Hydrogen in a spherical cavity with a harmonic potential: hypervirial bounds

In atomic units, H = −½∇² − 1/r + 2r² acts in the 3D continuum region r < 1.5, with ψ = 0 at r = 1.5. Use moments of the density to locate E, the second level with ℓ = 1, and its force on the wall at r = R = 1.5, meaning −∂E/∂R at fixed potential. Levels are counted within that sector.

Bounds, including intermediate ones, are rounded outwards (lower ones down, upper ones up). Gaps come from the printed numbers.

With r = 1.5x and e = 4.5E, u = r × (radial function) obeys −u″ + Qu = eu, where Q = 2/x² − 3/x + (81/4)x². Let ∫u² dx = 1 and w = u′(1)². For g(0) = 0, the commutator with g∂ + ∂g gives ⟨Dg⟩ = g(1)w, where Dg = ½g‴ + 2(e − Q)g′ − Q′g. So
  g = x: w = 2e + 3⟨1/x⟩ − 81⟨x²⟩
  g = x²: w = 4e⟨x⟩ − 4⟨1/x⟩ + 9 − (243/2)⟨x³⟩
  g = x³: w = 6e⟨x²⟩ − 5 + 15⟨x⟩ − 162⟨x⁴⟩
  g = x⁴: w = 8e⟨x³⟩ + 21⟨x²⟩ − (405/2)⟨x⁵⟩
  g = x⁵: w = 10e⟨x⁴⟩ + 14⟨x²⟩ + 27⟨x³⟩ − 243⟨x⁶⟩
  g = x⁶: w = 12e⟨x⁵⟩ + 40⟨x³⟩ + 33⟨x⁴⟩ − (567/2)⟨x⁷⟩
  g = x⁷: w = 14e⟨x⁶⟩ + 81⟨x⁴⟩ + 39⟨x⁵⟩ − 324⟨x⁸⟩
  g = x⁸: w = 16e⟨x⁷⟩ + 140⟨x⁵⟩ + 45⟨x⁶⟩ − (729/2)⟨x⁹⟩
If Dg > 0 inside and g(1) ≤ 0, the two sides have opposite signs, so no level has that e. Dg is linear in e, so checking two energies excludes all between. The windows below are placed knowing the levels, from local-energy bounds.

g = x − x² − 41x³ − 87x⁴ + 1293x⁵ − 3443x⁶ + 4055x⁷ − 2274x⁸ + 497x⁹ has g(1) = 0 and
  x·Dg = e(2x − 4x² − 246x³ − 696x⁴ + 12930x⁵ − 41316x⁶ + 56770x⁷ − 36384x⁸ + 8946x⁹) + 7 + 196x − 615x² + 16194x³ − (205375/2)x⁴ + 221478x⁵ − (285195/2)x⁶ − 307189x⁷ + (2002875/2)x⁸ − 1313820x⁹ + 828873x¹⁰ − 201285x¹¹.
At e = 31 that is 7 + 258x − 739x² + 8568x³ − (248527/2)x⁴ + 622308x⁵ − (2846787/2)x⁶ + 1452681x⁷ − (252933/2)x⁸ − 1036494x⁹ + 828873x¹⁰ − 201285x¹¹, which stays above 0.46 on 0 < x < 1, coming closest near x = 0.61.
At e = 39 that is 7 + 274x − 771x² + 6600x³ − (259663/2)x⁴ + 725748x⁵ − (3507843/2)x⁶ + 1906841x⁷ − (835077/2)x⁸ − 964926x⁹ + 828873x¹⁰ − 201285x¹¹, which stays above 2 on 0 < x < 1, coming closest near x = 0.73.
This excludes 31 ≤ e ≤ 39.

g = x − 13x² + 144x³ − 919x⁴ + 2997x⁵ − 5277x⁶ + 5123x⁷ − 2590x⁸ + 534x⁹ has g(1) = 0 and
  x·Dg = e(2x − 52x² + 864x³ − 7352x⁴ + 29970x⁵ − 63324x⁶ + 71722x⁷ − 41440x⁸ + 9612x⁹) + 55 − 837x + 2160x² + 22578x³ − (257163/2)x⁴ + 217494x⁵ + (46589/2)x⁶ − 727341x⁷ + (3046527/2)x⁸ − 1659852x⁹ + 944055x¹⁰ − 216270x¹¹.
At e = 42 that is 55 − 753x − 24x² + 58866x³ − (874731/2)x⁴ + 1476234x⁵ − (5272627/2)x⁶ + 2284983x⁷ − (434433/2)x⁸ − 1256148x⁹ + 944055x¹⁰ − 216270x¹¹, which stays above 0.2 on 0 < x < 1, coming closest near x = 0.62.
At e = 48 that is 55 − 741x − 336x² + 64050x³ − (962955/2)x⁴ + 1656054x⁵ − (6032515/2)x⁶ + 2715315x⁷ − (931713/2)x⁸ − 1198476x⁹ + 944055x¹⁰ − 216270x¹¹, which stays above 0.17 on 0 < x < 1, coming closest near x = 0.36.
This excludes 42 ≤ e ≤ 48.

Local-energy bounds show that the second level is the only one between e = 48 and 89, with the next Δ ≈ 58.1 higher. For each degree of g, linear programs extend chains of excluded windows inwards from those two values until the steps become small, each aimed part of the way to the known level and checked exactly. On what is left, any g with g(1) = 1 puts w between the extremes of Dg.
degree | new windows | e ≥ | e ≤ | gap/Δ | w ≥ | w ≤ | seconds
4 | 0 | 48 | 89 | 0.71 | – | – | 0.05
6 | 0 | 48 | 89 | 0.71 | – | – | 0.07
8 | 0 | 48 | 89 | 0.71 | – | – | 0.09
10 | 3 | 54 | 89 | 0.60 | – | – | 0.2
12 | 13 | 57.5 | 62.5 | 0.086 | 93.6 | 103.5 | 0.5
14 | 14 | 59.41 | 60.16 | 0.013 | 97.4 | 99.0 | 0.7
16 | 13 | 59.614 | 59.663 | 8.4e-4 | 97.841 | 97.938 | 0.9
The best of these give 13.247 ≤ E ≤ 13.259, and the force w/(2R³) = w/6.75 lies between 14.494 and 14.510.

The eigenfunction has e ≈ 59.64, ⟨1/x⟩ ≈ 2.399, ⟨x⟩ ≈ 0.5426 and ⟨x²⟩ ≈ 0.3529 (uncertified), so the first relation reads w ≈ 119.28 + 7.20 − 28.58 ≈ 97.9.